18 bosons on Haldane's sphere at 2l = 5 with V₀ repulsion

N = 18 bosons share the 6 orbitals of one Landau level on a sphere, a finite shell with l = 5/2. That is one flux quantum above the value 2l = (1/3) N − 2 of the Read–Rezayi ν = 3 state. With n_m the number of pairs of angular momentum 2l − m (m even), and Haldane's pseudopotentials V_m as coefficients,
H = n₀.
Bound the ground-state energy E.

After allowing for any numerical error, bounds are rounded outwards (lower ones down, upper ones up), and the certificate's constant down. Gaps come from the printed numbers.

The 3 numbers n_m ≥ 0 sum to 153. Spread evenly over the pair states they give 80.14, the mean energy of all 33,649 states. The occupations 6 0 0 0 12 0 of the L_z orbitals give E ≤ 55.10. An unrestricted condensate (30 ms) gives E ≤ 57.68. The best vector in 967 occupation states (40 ms) gives E ≤ 50.24. Gaps to the best upper bound are given as shares of the 29.90 gained below that mean.

Minimizing ⟨H⟩ over mean n_m, under conditions that every state obeys, bounds E from below. The rank-k density multipole has the square G_k = 18 + 2 Σ R_k(m) n_m ≥ 0, where the 6j symbol in R_k(m) = 6(−1)^m{5/2 5/2 5−m; 5/2 5/2 k} makes it a polynomial in x = (5 − m)(6 − m)/17.5 − 1: R₁ = x, R₂ = (105 x² + 6 x − 35)/64.
With G₁ alone, the minimum 38.00 has n₀ = 38 and n₂ = 115, where R₁ ≈ 0.714, −0.314 and G₁ = 0. Dually, with rounded multipliers, every V_m ≥ 0.3055 + 0.9722 R₁, and Σ R_k n_m ≥ −9, so E ≥ 153·0.3055 − 9·0.9722 ≥ 37.99.
With G₁ and G₂ alone, the minimum 47.28 has n₀ = 331/7, n₂ = 89 and n₄ = 117/7, where R₂ ≈ 0.357, −0.414, 0.657 and G₁ = G₂ = 0. Dually, again with rounded multipliers, every V_m ≥ 0.3716 + 0.6944 R₁ + 0.3704 R₂, so E ≥ 153·0.3716 − 9·1.0648 ≥ 47.27.
Each row gives the bound, and the multipole that its minimum violates most, both from unrounded n_m.
conditions | E ≥ | gap | worst multipole | time
G_k, k ≤ 1 | 38.00 | 41% | G₂ = −50 | <1 ms
G_k, k ≤ 2 | 47.28 | 9.9% | all ≥ 0 | <1 ms

A rounded certificate for the full linear program subtracts
0.347 G₁ + 0.185 G₂
from H, leaving the constant −9.57600 and pair energies ≥ 0.37140. So E ≥ 153·0.37140 − 9.57600 ≥ 47.24. The best trial state's excess of 3.00 over that sits, by unrounded values, in G₂ (83%) and G₁ (16%), with the other 1% in smaller terms. The unrounded certificate, which isn't printed, proves the stronger 47.28.

In all, 47.28 ≤ E ≤ 50.24, with the lower bound from the unrounded certificate.

The mean n_m at each optimum, and the structure factor from all the unrounded n_m (uncertified):
m | x | spread evenly | linear program | best trial
0 | 0.71 | 80.14 | 47.29 | 50.24
2 | −0.31 | 51.00 | 89.00 | 81.93
4 | −0.89 | 21.86 | 16.71 | 20.83
G_k/18 for k = 1, …, 5, linear program: 0, 0, 4.76, 5.33, 3.52.
Best trial: 0.08, 0.74, 4.36, 4.92, 3.75.

With the same H and other fluxes:
2l | E ≥ | E ≤
3 | 77.39 | 77.61
4 | 57.85 | 57.86
5 | 47.28 | 50.24
6 | 37.87 | 39.78
The cusp E(4) + E(6) − 2E(5) lies between −4.76 and 3.08, which leaves its sign open.